Weighted clusters for the spin-1/2 ring-exchange model on the line graph of the hyperkagome lattice, J = (1, 1, 1), K = 1

Spins 1/2 sit on the infinite line graph of the hyperkagome lattice (a site on each of its bonds, with two sites joined if those bonds meet). Its 3D cell has twelve sites (A1 to A12), and A7(0,0,−1) is A7 shifted by (0,0,−1) cells. Each cell's 36 bonds form three symmetry classes:
class 1, J₁ = 1: A1–A2, A1–A4, A2–A4, A3–A6, A3–A8, A5–A9, A5–A11, A6–A8, A7–A10, A7–A12, A9–A11, A10–A12 (making triangles)
class 2, J₂ = 1: A1–A3, A1–A7(0,0,−1), A2–A8, A2–A11, A3–A7, A4–A5, A4–A12(0,0,−1), A5–A12(0,−1,−1), A6–A9(−1,0,0), A6–A10, A8–A11(−1,0,0), A9–A10(0,−1,−1) (making chains)
class 3, J₃ = 1: A1–A8, A1–A12(0,0,−1), A2–A3, A2–A5, A3–A10, A4–A7(0,0,−1), A4–A11, A5–A10(0,−1,−1), A6–A7, A6–A11(−1,0,0), A8–A9(−1,0,0), A9–A12(0,−1,−1) (making chains)
H = Σ J Sᵢ·Sⱼ + K Σ R counts each bond once, with K = 1 and ħ = 1. Each cell has a term R on the rings A1–A3–A2–A8, A1–A7(0,0,−1)–A4–A12(0,0,−1), A2–A5–A4–A11, A3–A7–A6–A10, A5–A10(0,−1,−1)–A9–A12(0,−1,−1) and A6–A9(−1,0,0)–A8–A11(−1,0,0). It is the cyclic permutation of the four spins plus its inverse. Bound the ground-state energy per site, e.

Bounds are rounded outwards (lower ones down, upper ones up), and a tiny safety margin can shift even round values. Gaps and percentages come from the printed numbers.

Let c₁, c₂, c₃ be the means of ⟨S·S⟩ over each class and r that of ⟨R⟩ over the rings. Then e = c₁ + c₂ + c₃ + 0.5 r. One bond has S·S = −3/4, 1/4 at total spin 0, 1, with levels −0.75, 0.25. R lies between −2 and 2. Term by term, e ≥ −3 × 0.75 − (1/2) × 2 = −3.2500.

Any state bounds e from above. These repeat a unit along the given cell vectors, perhaps with commuting or disjoint gates on top, so that interval arithmetic can evaluate them on the infinite lattice.
optimized unit | repeated by | e ≤
twelve unentangled spins | (1,0,0) (0,1,0) (0,0,1) | −0.4166
two 12-site clusters | (1,1,2) (1,0,0) (0,1,0) | −0.8383
two 12-site clusters joined by six 4-site gates | (1,1,2) (1,0,0) (0,1,0) | −0.9658

For Anderson's cluster bound, spread one cell's total couplings, 12 for c₁, 12 for c₂, 12 for c₃ and 6 for r, over the matching terms in a cluster, to make an operator W. Averaged over its symmetry copies, ⟨W⟩ = 12e in the ground state, so e ≥ λ/12 for its lowest eigenvalue λ. The weights can be tuned, and other terms added with weights that cancel over equivalent places, since neither changes that average. These are six of 47 clusters tried with tuned weights, each the best trade-off of bound and simplicity in its size range, except III, picked as a weaker contrast:
I, A1 with two of its six neighbours and two further sites: A1, A2, A4, A5, A11
II, a tetrahedron with four of its ten neighbours: A1, A2, A3, A8, A4, A5, A11, A12(0,0,−1)
III, a tetrahedron with four of its ten neighbours: A1, A2, A3, A8, A7, A11, A7(0,0,−1), A11(−1,0,0)
IV, A1 with its six neighbours and four further sites: A1, A2, A4, A8, A12(0,0,−1), A3, A7(0,0,−1), A5, A11, A6, A10(0,0,−1)
V, a class-1 triangle with its six neighbours and three further sites: A1, A2, A4, A3, A5, A8, A11, A7(0,0,−1), A12(0,0,−1), A6, A9, A10(0,0,−1)
VI, a tetrahedron with eight of its ten neighbours and four further sites: A1, A2, A3, A8, A5, A10, A9(−1,0,0), A12(0,0,−1), A7, A11, A7(0,0,−1), A11(−1,0,0), A9, A12, A5(−1,0,0), A10(0,0,−1)

The table has certified lower bounds on e, with the number of free weights in brackets. The gap is from a row's best bound to the best trial state's energy, relative to 1.0908, that state's depth below the infinite-temperature energy 0.125.
cluster | sites | bonds by class | equal weights | tuned weights | added pair terms | added four-site terms | gap | seconds
I | 5 | 4+2+2 | −1.5191 | −1.4572 (2) | none free | none free | 45% | <0.1
II | 8 | 5+5+5 | −1.4001 | −1.1408 (13) | −1.1405 (22) | −1.0982 (160) | 12% | 0.8
III | 8 | 2+6+2 | −1.8174 | −1.7501 (1) | none free | none free | 72% | 0.3
IV | 11 | 10+6+6 | −1.1926 | −1.0765 (10) | −1.0751 (20) | not run | 10% | 0.5
V | 12 | 12+6+6 | −1.2542 | −1.0763 (2) | −1.0746 (3) | −1.0695 (11) | 9.5% | 0.8
VI | 16 | 14+6+6 | −1.5552 | −1.4456 (5) | −1.4298 (13) | not run | 43% | 21
On V, tuned weights close 62% of the gap from −1.2542, added pair terms 0.59% and added four-site terms 1.8%. The 12 sites of V beat the 16 of VI by 0.3603.

Number the sites of IV from 1 to 11. Each row's terms share its weight evenly.
for | terms | equal weight | mean in a ground state of that W | tuned weight
c₁ | 1–2, 1–3 | 2.4 | 0.161 | 9.36
c₁ | 2–3 | 1.2 | 0.162 | 4.74
c₁ | 4–6, 5–7 | 2.4 | 0.250 | −1.92
c₁ | 4–10, 5–11 | 2.4 | −0.439 | 0.48
c₁ | 6–10, 7–11 | 2.4 | −0.439 | 0.48
c₁ | 8–9 | 1.2 | 0.250 | −1.14
c₂ | 1–6, 1–7 | 4 | −0.256 | 4.01
c₂ | 2–4, 3–5 | 4 | −0.242 | 3.89
c₂ | 2–9, 3–8 | 4 | −0.241 | 4.1
c₃ | 1–4, 1–5 | 4 | −0.256 | 4.01
c₃ | 2–6, 3–7 | 4 | −0.242 | 3.89
c₃ | 2–8, 3–9 | 4 | −0.241 | 4.1
r | 1–6–2–4, 1–7–3–5 | 4 | −1.250 | 4.03
r | 2–8–3–9 | 2 | −1.388 | 1.97
Equal weights let c₁ be −0.439 on 4–10 but 0.250 on the equivalent 8–9. Tuning gives these two terms the weights 0.24 and −1.1, and both means become −0.223 in a mixture of the tuned W's lowest states. For total Sᶻ = 1/2, 3/2, 5/2, 7/2, 9/2, W's lowest levels are −12.9205, −12.9205, −12.6368, −11.4470, 0.6726, and no other sector goes below the least of them. With these rounded weights, interval Cholesky factorization proves W ≥ −12.9206, so e ≥ −1.0768. The table's −1.0765 comes from a separate certificate, with the weights tuned to seven decimals.

That optimum still tells apart operators that the lattice makes equivalent. Added terms equalize the set below, the best of up to four tried, using four of the ten further free weights.
added terms | mean beforehand | weight
S·S on 1–8, 1–9 | 0.019 | −0.486
S·S on 1–10, 1–11 | 0.042 | 1.204
S·S on 2–5, 3–4 | 0.021 | −0.819
S·S on 2–7, 3–6 | 0.021 | −0.818
S·S on 2–10, 3–11 | 0.041 | 0.919
The 14 earlier weights are now 9.968, 4.614, −2.107, 0.393, 0.393, −1.261, 4.407, 4.019, 3.574, 4.407, 4.019, 3.574, 3.984, 2.016. With this rounding, W ≥ −12.9009, so e ≥ −1.0751, a gain of 0.0017.

The best lower bound is the table's entry for V with added four-site terms, whose certificate isn't printed. So −1.0695 ≤ e ≤ −0.9658, which is 0.5492 to 0.6529 below the unentangled state's −0.4166. Diagonalizing 12 sites with periods (1,0,0) (0,1,0) (0,0,1) gives an uncertified −1.0165.
uncertified mean | optimum of cluster V | best trial state | difference × coefficient in e
c₁ | −0.1997 | −0.2349 | −0.0352
c₂ | −0.1218 | −0.0994 | 0.0224
c₃ | −0.1218 | −0.0992 | 0.0226
r | −1.2522 | −1.0647 | 0.0938
The last column adds up to 0.1036, which differs from cluster V's gap of 0.1037 owing to rounding.

Retuning cluster V, without added terms, at other values of K gives these bounds, beside its uncertified means:
K | e ≥ | c₁ | c₂ | c₃ | r
0.25 | −0.6310 | −0.24 | −0.13 | −0.13 | −1.05
0.5 | −0.7720 | −0.23 | −0.12 | −0.12 | −1.18
0.75 | −0.9223 | −0.23 | −0.12 | −0.12 | −1.22
1.25 | −1.2324 | −0.21 | −0.12 | −0.12 | −1.26
1.5 | −1.3980 | −0.02 | −0.17 | −0.17 | −1.37
2 | −1.7421 | −0.01 | −0.17 | −0.17 | −1.38
Used as a trial state at another K, the original ground state has energy e + (0.5 r)(K − 1), which can't be below that row's bound. Since e ≤ −0.9658, K = 2 gives r ≥ (−1.7421 + 0.9658)/0.5 ≥ −1.553 and K = 0.25 gives r ≤ (−0.6310 + 0.9658)/(−0.375) ≤ −0.892.